Ising model on the rectangular lattice: how to share the energy among clusters

The infinite rectangular lattice consists of the integer points (x, y), with metric R² = x² + 2y². Each site has a spin σ = ±1, and H = Σ J σᵢσⱼ, counting each pair once, with couplings labelled by symmetry class.

class | R² | example | pairs per site
1 | 1 | (0,0) to (1,0) | 1
2 | 2 | (0,0) to (0,1) | 1
3 | 3 | (0,0) to (1,1) | 2
4 | 4 | (0,0) to (2,0) | 1

Bound the ground-state energy per site, E₀, for (J₁, J₂, J₃, J₄) = (6, −3, −1, 2), (4, 2, 1, 1) and (3, 2, 1, 1).

With spatial averages C = ⟨σᵢσⱼ⟩, the energy per site is E = J₁C₁ + J₂C₂ + 2J₃C₃ + J₄C₄. If a cluster's energy ε averages to E over its symmetry images, then E₀ ≥ min ε. Equal shares divide each coefficient by the number of such terms in the cluster. Optimized shares, from a linear program, move weight between terms that are congruent under the lattice's symmetries. Consistent marginals also allow differences of congruent products that are not in H, which average to zero too. Every bound is checked exactly on all states. The clusters need not be nested, and a site's letter also stands for its value.

sites | cluster | terms in C₁, C₂, C₃, C₄ | states up to symmetry
5 | a (0,−1), b (−1,0), c (0,0), d (1,0), e (0,1) | 2, 2, 4, 1 | 18
6 | a (0,0), b (1,0), c (2,0), d (0,1), e (1,1), f (2,1) | 4, 3, 4, 2 | 24
8 | a (−1,0), b (0,0), c (1,0), d (2,0), e (−1,1), f (0,1), g (1,1), k (2,1) | 6, 4, 6, 4 | 76
10 | a (−1,0), b (0,0), c (1,0), d (2,0), e (3,0), f (−1,1), g (0,1), k (1,1), l (2,1), m (3,1) | 8, 5, 8, 6 | 288
12 | a (−1,0), b (0,0), c (1,0), d (2,0), e (−1,1), f (0,1), g (1,1), k (2,1), l (−1,2), m (0,2), o (1,2), p (2,2) | 9, 8, 12, 6 | 1120

The 5-site cluster can be checked by hand. The table below lists its states up to symmetry and a flip of all spins, with their sums of the terms in C₁, C₂, C₃, C₄, and their energies.
For (6, −3, −1, 2), equal shares for (C₁, C₂, C₃, C₄) are (3, −3/2, −1/2, 2), which gives ε₁ ≥ −5.
For (4, 2, 1, 1), equal shares are (2, 1, 1/2, 1), which gives ε₂ ≥ −3.
For (3, 2, 1, 1), equal shares are (3/2, 1, 1/2, 1), which gives ε₃ ≥ −3.

abcde | sums of its terms | 2ε₁ | 2ε₂ | 2ε₃
+++++ | 2, 2, 4, 1 | 6 | 18 | 16
++++− | 2, 0, 0, 1 | 16 | 10 | 8
+++−+ | 0, 2, 0, −1 | −10 | 2 | 2
+++−− | 0, 0, 0, −1 | −4 | −2 | −2
++−++ | −2, −2, 4, 1 | −6 | −6 | −4
++−+− | −2, 0, 0, 1 | −8 | −6 | −4
++−−+ | 0, −2, 0, −1 | 2 | −6 | −6
+−+−+ | −2, 2, −4, 1 | −10 | −6 | −4
+−−−+ | 2, −2, −4, 1 | 26 | 2 | 0

For (6, −3, −1, 2), take σ = −1 only where x ≡ 0 mod 2 (2-site cell). Its moments (C₁, C₂, C₃, C₄) are (−1, 1, −1, 1), so E₀ ≤ −5. The table gives a lowest state of each cluster under equal shares, and its lower bounds. Gaps, in brackets, are relative to the ordering energy (a uniformly random configuration’s energy minus this one’s), 5. Consistent marginals gain nothing over optimized shares on these clusters. An entry “same” repeats the bound to its left.

sites | lowest state | equal | optimized
5 | +++−+ | −5 | same
6 | ++−++− | −5 | same
8 | +−−++−−+ | −19/3 (27%) | −5
10 | +−++−+−++− | −17/3 (13%) | −5
12 | +−−++−−++−−+ | −19/3 (27%) | −5

So E₀ = −5. On 8 sites equal shares pick +−−++−−+, which, averaged over the cluster's symmetries, gives ⟨bc⟩ = 1 but ⟨ab⟩ = −1, although these are congruent.

For (4, 2, 1, 1), take the structure found for (6, −3, −1, 2). Its moments are (−1, 1, −1, 1), so E₀ ≤ −3. Gaps, in brackets, are relative to the ordering energy, 3. Consistent marginals gain nothing over optimized shares on these clusters.

sites | lowest state | equal | optimized
5 | ++−++ | −3 | same
6 | ++−−−+ | −3 | same
8 | +−−+−++− | −11/3 (22%) | −3
10 | +−++−−+−−+ | −10/3 (11%) | −3
12 | +−−+−++−+−−+ | −11/3 (22%) | −3

So E₀ = −3. On 8 sites equal shares pick +−−+−++−, which gives ⟨bg⟩ = −1 but ⟨af⟩ = 1.

For (3, 2, 1, 1), take σ = −1 only where x + 2y ≡ 0, 1 mod 4 (4-site cell). Its moments are (0, −1, 0, −1), so E₀ ≤ −3. Gaps, in brackets, are relative to the ordering energy, 3. Consistent marginals gain nothing over optimized shares on these clusters.

sites | lowest state | equal | optimized
5 | ++−−+ | −3 | same
6 | ++−−−+ | −3 | same
8 | +−−+−++− | −10/3 (11%) | −3
10 | ++−−+−−++− | −3 | same
12 | +−−+−++−+−−+ | −10/3 (11%) | −3

So E₀ = −3.

The linear programs for the two largest clusters took 0.1 s on 10 sites and 0.6 s on 12 sites.